Two spin-½ fermions in a tilted box with a barrier, in one dimension

Two spin-½ fermions (ħ = m = 1) move in the continuum between hard walls at x = ±5, in the potential v(x) = 0.05x + 2χ[−0.25, 0.25], where χ is 1 on its interval and 0 elsewhere. They have the Rydberg-dressed repulsion w(r) = 2/[1 + r⁶]. E is the lowest singlet, and E′ the lowest triplet.

Bounds, including those on one-particle levels, are rounded outwards (lower ones down, upper ones up). Tabulated gaps come from the printed numbers.

The lowest one-particle levels are:
orbital | free wavenumber | energy to first order in v | certified at least
1 | (1/10)π | 0.049 + 0.200 | 0.050
2 | (1/5)π | 0.197 + 0.002 | 0.282
3 | (3/10)π | 0.444 + 0.196 | 0.564
4 | (2/5)π | 0.790 + 0.006 | 0.843
Dropping w gives E ≥ 2 × 0.050 = 0.100.

A preliminary trial state gives E ≤ 0.35. Bazley's inequality w ≥ P[P(w + c)⁻¹P]⁻¹P − c holds for any projection P and shift c > 0. If P keeps the orbital products with energy under the cutoff 0.35 + c, all others stay at or above 0.35, and a finite matrix gives the bound. For the orbitals (1,1) alone, ⟨w⟩ ≈ 1.032 would become 1/1.861 − 0.2 ≈ 0.337 at c = 0.2. The cutoff 0.55 keeps (1,1) and (1,2), where 1/(w + 0.2) ≈ [[1.861, −0.527], [−0.527, 4.616]]. From unrounded entries and orbital energies, H becomes [[0.457, 0.063], [0.063, 0.357]], which gives 0.326. The best trial state's main configurations in the first eight orbitals have these uncertified weights.
orbitals | energy | in that matrix's lowest state | in the best trial state
(1,2) | 0.050 + 0.282 = 0.332 | 0.8093 | 0.8938
(1,1) | 2 × 0.050 = 0.100 | 0.1907 | 0.0692
(1,3) | 0.050 + 0.564 = 0.614 | left out | 0.0172
(2,2) | 2 × 0.282 = 0.564 | left out | 0.0142
(3,3) | 2 × 0.564 = 1.128 | left out | 0.0027
(2,3) | 0.282 + 0.564 = 0.846 | left out | 0.0013
(2,4) | 0.282 + 0.843 = 1.125 | left out | 0.0007
all others | – | under 0.0005 | 0.0009

Rayleigh–Ritz gives upper bounds, and gaps are relative to w's effect, 0.241.
c | cutoff | states | lower | upper | gap
0.2 | 0.55 | 2 | 0.326 | 0.397 | 29%
1 | 1.35 | 8 | 0.3396 | 0.3423 | 1.1%
3 | 3.35 | 24 | 0.34059 | 0.34090 | 0.13%
10 | 10.35 | 81 | 0.340715 | 0.340779 | 0.027%
30 | 30.35 | 234 | 0.340729 | 0.340750 | 0.0087%
At the fixed cutoff 10.35, c = 0.5 gives 0.340416, c = 5 gives 0.340678, c = 10 gives 0.340715 and c = 11 gives only the omitted states' 10.35 − 11 = −0.65. Altogether 0.340729 ≤ E ≤ 0.340750. Even without w, the enclosures of the orbital energies would leave a gap of 1.4×10⁻⁵.

The same method encloses the other state.
state | bound without w | main orbitals and weight | lower | upper | minus E
lowest triplet | 0.332 | (1,2), 99% | 0.342822 | 0.342842 | [0.002072, 0.002113]

Other repulsions give:
w | E | E′ − E
0.2/[1 + r⁶] | [0.19794, 0.19797] | [0.13677, 0.13683]
0.5/[1 + r⁶] | [0.29790, 0.29794] | [0.03863, 0.03870]
1/[1 + r⁶] | [0.33095, 0.33099] | [0.00808, 0.00815]
3/[1 + r⁶] | [0.34476, 0.34479] | [0.00083, 0.00089]